Frustrating spins 3/2 on a centred wheel with 5 spokes

All 6 sites have spin s = 3/2. H = Σ J Sᵢ·Sⱼ over 10 bonds:
J = 2 on 1–6, 2–6, 4–6, 5–6
J = 1 on 2–3, 3–4
J = x on 1–2, 1–5, 3–6, 4–5
As x rises from 0, bound the first point x* at which the ground state's total spin changes.

Bounds are rounded outwards (lower ones down, upper ones up), and the intercepts and slopes of the states' lines are rounded up. Percentages come from the printed bounds.

Write H = A + xB. For x ≤ 0, Lieb–Mattis applies to the sublattices {1,2,4,5} and {3,6}, of spins 4×3/2 = 6 and 2×3/2 = 3, so S = 3. Let E be the lowest energy with S = 3, and F that of the other 9 sectors. Certified diagonalization (<0.1 s) gives, at x = 0:
S | multiplets | energy ≥ | slope ⟨B⟩ ≤
0 | 34 | −18.001 | −1.499
1 | 90 | −20.769 | 0.912
2 | 120 | −23.651 | 4.330
3 | 120 | −26.575 | 8.753
4 | 96 | −24.270 | 7.770
5 | 64 | −21.075 | 6.683
6 | 35 | −16.838 | 5.380
The 3 sectors left out have energy ≥ −5.847.

Split B into solvable pieces, with S(…) summing spins:
  0.5 S₁·S(2,5) ≥ −0.5×(3/2)×(3 + 1) = −3; likewise S₅·S(1,4)
  0.5 S₁·S₂ ≥ −0.5×(3/2)×(3/2 + 1) = −1.875; likewise S₄·S₅
  S₃·S₆ ≥ −(3/2)×(3/2 + 1) = −3.75
Pairs in several pieces get their full J: 2×0.5 = 1 on 1–2, 1–5 (and pairs equivalent by symmetry). So B ≥ −2×3 − 2×1.875 − 3.75 = −13.5. By Weyl, F ≥ −24.27 − 13.5x while E's state at x = 0 gives E ≤ −26.574 + 8.753x, so x* ≥ 2.304/22.253 ≥ 0.103.

E and F are concave, so they lie above their chords and below their states' lines ⟨A⟩ + x⟨B⟩. The spin holds while one of E's lines is under F's chords, and has changed once one of F's lines is under E's chords. A coarse scan first finds the spin changed at x = 1, so start there.
x = 1: E ≥ −19.055 with line −20.294 + 1.24x, and F ≥ −20.731 (S = 1) with line −20.237 − 0.493x.
  −26.574 + 8.753x minus F's chord is −2.304 at 0 and 2.91 at 1, so x* ≥ 1×2.304/5.214 ≥ 0.44.
  −20.237 − 0.493x minus E's chord is 6.338 at 0 and −1.675 at 1, so x* ≤ 1×6.338/8.013 ≤ 0.80.
x = 0.6: E ≥ −21.457 with line −26.319 + 8.106x, and F ≥ −21.328 (S = 2) with line −23.447 + 3.535x.
  [0, 0.6] is safe: at worst, at 0.6, −21.455 < −21.328.
  −26.319 + 8.106x minus F's chord is −0.1274 at 0.6 and 2.518 at 1, so x* ≥ 0.6 + 0.4×0.1274/2.6454 ≥ 0.619.
  −23.447 + 3.535x minus E's chord is 0.131 at 0.6 and −0.857 at 1, so x* ≤ 0.6 + 0.4×0.131/0.988 ≤ 0.654.
x = 0.67: E ≥ −20.897 with line −26.176 + 7.882x, and F ≥ −21.083 (S = 2) with line −23.387 + 3.44x.
  −26.319 + 8.106x minus F's chord is −0.1274 at 0.6 and 0.19502 at 0.67, so x* ≥ 0.6 + 0.07×0.1274/0.32242 ≥ 0.6276.
  −23.447 + 3.535x minus E's chord is 0.131 at 0.6 and −0.18155 at 0.67, so x* ≤ 0.6 + 0.07×0.131/0.31255 ≤ 0.6294.

So 0.6276 ≤ x* ≤ 0.6294. The width is 0.29% of the lower end, and Weyl's bound reached 16% of that end. To first order in x, S = 2 would cross at (−23.651 + 26.575)/(8.753 − 4.33) ≈ 0.661. Classical spins start to cant near 0.614. Further diagonalization finds a ground state with S = 2 at x = 0.631; S = 1 at x = 1, 1.5 and 2; S = 0 at x = 3, 5 and 10.